Anticommutation bounds for Ising bonds with mixed axes in a field on a singly bridged pair of tetrahedra

With Pauli matrices X, Y, Z on 8 sites, H is the sum of
XᵢXⱼ on i–j = 1–2, 1–3
ZᵢZⱼ on i–j = 2–3, 6–7, 6–8, 7–8
3YᵢYⱼ on i–j = 1–4, 2–4, 3–4, 4–5, 5–6, 5–7, 5–8
−2Zᵢ on every site
Bound its lowest eigenvalue E₀.

Bounds, including those on the stars' eigenvalues, are rounded outwards (lower ones down, upper ones up). Percentages come from the printed bounds.

The 21 terms alone give E₀ ≥ −6×1 − 7×3 − 8×2 = −43. If strings P anticommute in pairs, (Σ cP)² = Σ c². Split H into such groups, and add up their minima:
  X₁X₂ + 3Y₂Y₄ − 2Z₂ ≥ −√14
  X₁X₃ + 3Y₁Y₄ − 2Z₁ ≥ −√14
  3Y₃Y₄ − 2Z₄ ≥ −√13
  3Y₄Y₅ − 2Z₅ ≥ −√13
  3Y₅Y₆ − 2Z₆ ≥ −√13
  3Y₅Y₇ − 2Z₇ ≥ −√13
  3Y₅Y₈ − 2Z₈ ≥ −√13
  the 5 terms left, one by one, ≥ −6
So E₀ ≥ −2×√14 − 4×1 − 5×√13 − 2 ≥ −31.512.

Halving some terms between two groups does better:
  0.5X₁X₂ + Z₂Z₃ + 1.5Y₂Y₄ ≥ −√3.5
  0.5X₁X₂ + 1.5Y₂Y₄ − 2Z₂ ≥ −√6.5
  0.5X₁X₃ + 3Y₁Y₄ − 2Z₁ ≥ −√13.25
  0.5X₁X₃ + 3Y₃Y₄ − 2Z₃ ≥ −√13.25
  Z₆Z₇ + 1.5Y₅Y₆ ≥ −√3.25
  Z₆Z₈ + 1.5Y₅Y₈ ≥ −√3.25
  Z₇Z₈ + 1.5Y₅Y₇ ≥ −√3.25
  1.5Y₄Y₅ − 2Z₄ ≥ −2.5
  1.5Y₄Y₅ − 2Z₅ ≥ −2.5
  1.5Y₅Y₆ − 2Z₆ ≥ −2.5
  1.5Y₅Y₇ − 2Z₇ ≥ −2.5
  1.5Y₅Y₈ − 2Z₈ ≥ −2.5
So E₀ ≥ −√3.5 − √6.5 − 2×√13.25 − 3×√3.25 − 5×2.5 ≥ −29.609.

Or split H into stars, each with the field on a site and half of each of its bonds. Their lowest eigenvalues are at least −2.693 for {1}, −2.959 for {2,3}, −6.325 for {4,5} and −3.355 for {6,7,8}, so E₀ ≥ −31.326.

From above, take a stabilizer state with Y₁Y₄ = Y₂Y₄ = Y₃Y₄ = Y₄Y₅ = Y₅Y₆ = Y₅Y₇ = Y₅Y₈ = −1. The other 14 terms average 0, as each anticommutes with one of these (X₁X₂ with Y₁Y₄, X₁X₃ with Y₁Y₄, Z₂Z₃ with Y₂Y₄, Z₆Z₇ with Y₅Y₆, Z₆Z₈ with Y₅Y₆, Z₇Z₈ with Y₅Y₇, Z₁ with Y₁Y₄, Z₂ with Y₂Y₄, …). So E₀ ≤ −7×3 = −21.

Diagonalization certifies −24.48492 ≤ E₀ ≤ −24.48491. Relative to that upper bound, the groups are 21% off, the stars 28% and the stabilizer state 14%. A moment bound minimizes ⟨H⟩ requiring only ⟨O†O⟩ ≥ 0, for O in the span of 1 and:
  the 24 single Paulis (41 moments after symmetry): E₀ ≥ −27.303, 12% off
  the 21 terms, knowing only which anticommute (Lovász): E₀ ≥ −29.198, 19% off
  the terms, with their true products (70 moments): E₀ ≥ −25.445, 3.9% off
  + all strings on a site or bond (364 moments, 0.2 s): E₀ ≥ −24.501, 0.066% off
  + products of touching terms (409 moments, 0.4 s): E₀ ≥ −24.4924, 0.031% off
  + products of any two terms (766 moments, 3 s): E₀ ≥ −24.48492, <0.001% off

Uncertified means of each type of term:
term | Lovász | last relaxation | a ground state
XX | −0.188 | −0.164 | −0.164
ZZ | −0.695 | 0.051 | 0.051
YY | −0.720 | −0.877 | −0.877
Z | 0.683 | 0.371 | 0.371